Closed-form bounds for a C₂₄H₁₈ hydrocarbon with four hexagons in the Hubbard model

The molecule is C₂₄H₁₈, with the SMILES C(C1=CC=CC=C1)=C1C=CC(=CC2=CC=CC=C2)C2=CC=CC=C12. Its 24 carbons, numbered in that order, have one π orbital each, and the 27 bonds are 1–2–…–7, 8–9–…–18, 19–20–21–22–23–24, 1–8, 2–7, 8–24, 11–19, 13–18 and 19–24. The Hamiltonian is H = −t Σ hᵢⱼ + U Σ nᵢ↑nᵢ↓, where hᵢⱼ = Σσ (c†ᵢσ cⱼσ + h.c.) hops along a bond. Here t = 1 and U = 2.4, so energies are in units of t.

We bracket E₀, the lowest energy of this finite lattice model with 24 π electrons, from the bond graph and its spectrum. Working figures are rounded, while bounds come from interval arithmetic.

Bounds are rounded outwards (lower ones down, upper ones up), and working figures to the nearest. Gaps and percentages come from the printed bounds, and a percentage after “at least” is rounded down.

The graph is bipartite, with the 12 atoms 1, 3, 5, 7, 9, 11, 13, 15, 17, 20, 22 and 24 on one sublattice and 12 on the other, so by Lieb's theorem the ground state has spin 0. Its adjacency matrix A has no zero eigenvalues, and the eigenvalues are ±x, where y = x² solves y¹² − 27y¹¹ + 315y¹⁰ − … + 64 = 0. So x = 2.4394, 2.1599, 2.0859, 1.7016, 1.6367, 1.2301, 1.1428, 1 (three times), 0.7617 and 0.2441. Dropping the repulsion gives E₀ ≥ −2Σx ≥ −32.805.

At half filling the repulsion equals 1.2Σ(nᵢ − 1)². Shared equally among each atom's bonds, it leaves 27 dimers, whose lowest states are singlets at w/2 − √(w²/4 + 4), with w the mean of 2.4/degree over the two ends.

degrees | bonds | w | energy ≥
2 and 2 | 12 | 6/5 | −1.4881
2 and 3 | 12 | 1 | −1.5616
3 and 3 | 3 | 4/5 | −1.6397

These add up to −41.5155, worse than dropping the repulsion. Give each atom all of its repulsion and half of each hop. Its d neighbours act as one orbital with hopping √d/2, so that star's lowest energy is 0.6 − √(0.36 + d). With 18 of degree 2 and six of degree 3, E₀ ≥ −18×0.9363 − 6×1.2331 = −24.2520.

Langer and Mattis's bound splits H − 14.4 by spin, into two copies of Tσ + 0.6Σsᵢ(nᵢσ − ½), where Tσ is one spin's hopping and sᵢ = 2nᵢ,−σ − 1 = ±1 is conserved. With s the diagonal matrix of those signs, each is at least −½tr√(A² + 0.36 − 0.6(As + sA)). Changing sign on one sublattice reverses only the last term, so by concavity it can be dropped:
E₀ ≥ 14.4 − tr√(A² + 0.36) ≈ 14.4 − 2(2.5121 + 2.2417 + 2.1705 + 1.8043 + 1.7432 + 1.3686 + 1.2907 + 3×1.1662 + 0.9696 + 0.6478) = −22.0942, and the certified bound is E₀ ≥ −22.095.

For upper bounds, let the two spins fill the negative levels of −A with opposite staggered potentials ±Δ. At Δ = 0.4, with ω = √(x² + Δ²), each eigenvalue ±x contributes −x²/ω to the hopping energy and Δ/ω to the total staggered moment.

x | eigenvalues | ω | x²/ω | Δ/ω
2.4394 | 2 | 2.4720 | 2.4072 | 0.1618
2.1599 | 2 | 2.1966 | 2.1238 | 0.1821
2.0859 | 2 | 2.1239 | 2.0486 | 0.1883
1.7016 | 2 | 1.7480 | 1.6564 | 0.2288
1.6367 | 2 | 1.6849 | 1.5899 | 0.2374
1.2301 | 2 | 1.2935 | 1.1698 | 0.3092
1.1428 | 2 | 1.2108 | 1.0786 | 0.3304
1.0000 | 6 | 1.0770 | 0.9285 | 0.3714
0.7617 | 2 | 0.8603 | 0.6744 | 0.4650
0.2441 | 2 | 0.4686 | 0.1272 | 0.8536

The hopping energy is −31.3228, and the moment per atom is m = 0.33923. Each atom's double occupancy is (1 − mᵢ²)/4, and uneven moments only lower the total, so this spin-density wave's repulsion is at most 14.4(1 − m²) ≈ 12.7429, and E₀ ≤ −18.579. A self-consistent unrestricted determinant reaches −18.635, with |n↑ − n↓| = 0.55 (1, 12), 0.42 (9, 10), 0.36 (3, 7, 14, 18), 0.34 (5, 16), 0.33 (8, 11, 20, 23), 0.31 (4, 6, 15, 17, 21, 22) and 0.26 (2, 13, 19, 24) on the atoms in brackets.

The free determinant Φ can also be mixed with Σ(nᵢ↑ − ½)(nᵢ↓ − ½)Φ. Φ's bond orders pᵢⱼ = (sign A)ᵢⱼ are 0.474 (1–2), 0.683 (1–8), 0.585 (2–3), 0.686 (3–4), 0.652 (4–5), 0.495 (8–9), 0.419 (8–24), 0.776 (9–10), 0.608 (19–20), 0.565 (19–24), 0.684 (20–21) and 0.642 (21–22) up to symmetry. Before rounding, they have Σp⁴ = 4.2511 over all pairs and Σp³ = 6.4437 over bonds. By Wick's theorem the new state has norm² v = (24 + 2×4.2511)/16 = 2.0314, and lies (32.8044 + 2×6.4437)/(4v) = 5.6232 above Φ. This two-state mixture has about −18.4044 + 2.8116 − √(2.8116² + 5.76v), and gives E₀ ≤ −20.020.

With the two-state mixture, −22.095 ≤ E₀ ≤ −20.020, a gap of 10% of that state's binding energy from separate atoms. A matrix-product state of bond dimension 200 reaches −20.699, so at least 32% of that gap is on the upper side. The ground state is also a trial state at any other U′, with energy E₀ + (U′ − 2.4)D, where D = Σ⟨nᵢ↑nᵢ↓⟩. Langer and Mattis's bound is −27.543 at U′ = 1 and −15.653 at U′ = 5, so (−15.653 + 20.699)/2.6 ≤ D ≤ (−20.699 + 27.543)/1.4. The mean double occupancy D/24 therefore lies between 0.080 and 0.204.